Extinction rate of a population with splitting and death by isolation

Each site of an infinite chain is empty (0) or holds a particle (1). Strings of adjacent sites change as follows:
1 → 0 at rate 1
010 → 101 at rate 1
010 → 000 at rate 1
Bound the gap α above the empty state: the supremum of the rates at which the mean particle number decays exponentially from every finite start.

Bounds are rounded outwards (lower ones down, upper ones up). The percentage comes from the printed bounds.

Let [w] count the occurrences of a pattern w, with * for any site, and let a prime denote the expected rate of change. Empty sites can be eliminated, as in [10] = [1] − [11]. Then
[1]′ = −[1]

Lower bounds. These equations need not close. It is enough to find a combination F, at least a multiple of the particle number, with F′ ≤ −γF in every finite configuration; then α ≥ γ.
- F = [1] has F′ = −[1]. On the configurations 1, 11, 101, 111, 1001, 1011, 1101, 1111, −F′/F is 1.00, 1.00, 1.00, 1.00, 1.00, 1.00, 1.00, 1.00. In general −F′ − F = 0 ≥ 0, so α ≥ 1.

Upper bounds. Ending the process once its particles span more than 3 sites only speeds the decay. The shapes 1, 11, 101, 111 then have the generator G = [[−3,0,1,0], [2,−2,0,0], [4,0,−6,0], [0,2,1,−3]]. The vector f = (0, 2, 0, 4) has −Gf = (0, 4, 0, 8) ≤ 2.00f, so α ≤ 2.00. Widths 2, 4, 6, 9, 12 with f optimized give 2.00, 1.26, 1.043, 1.0040, 1.00036 (the last in 3 s).

An F with F′ ≥ −γF likewise gives α ≤ γ. Linear programs over the patterns up to each length, verified in integers, give:
length | α ≥ | α ≤ | seconds
1 | 1.00000 | 1.00000 | 0.2
2 | 1.00000 | 1.00000 | 0.2
3 | 1.00000 | 1.00000 | 0.2
4 | 1.00000 | 1.00000 | 0.2
5 | 1.00000 | 1.00000 | 0.3
6 | 1.00000 | 1.00000 | 0.6
8 | 1.00000 | 1.00000 | 15

So α = 1 exactly. Counts of single sites reach 100% of the upper bound.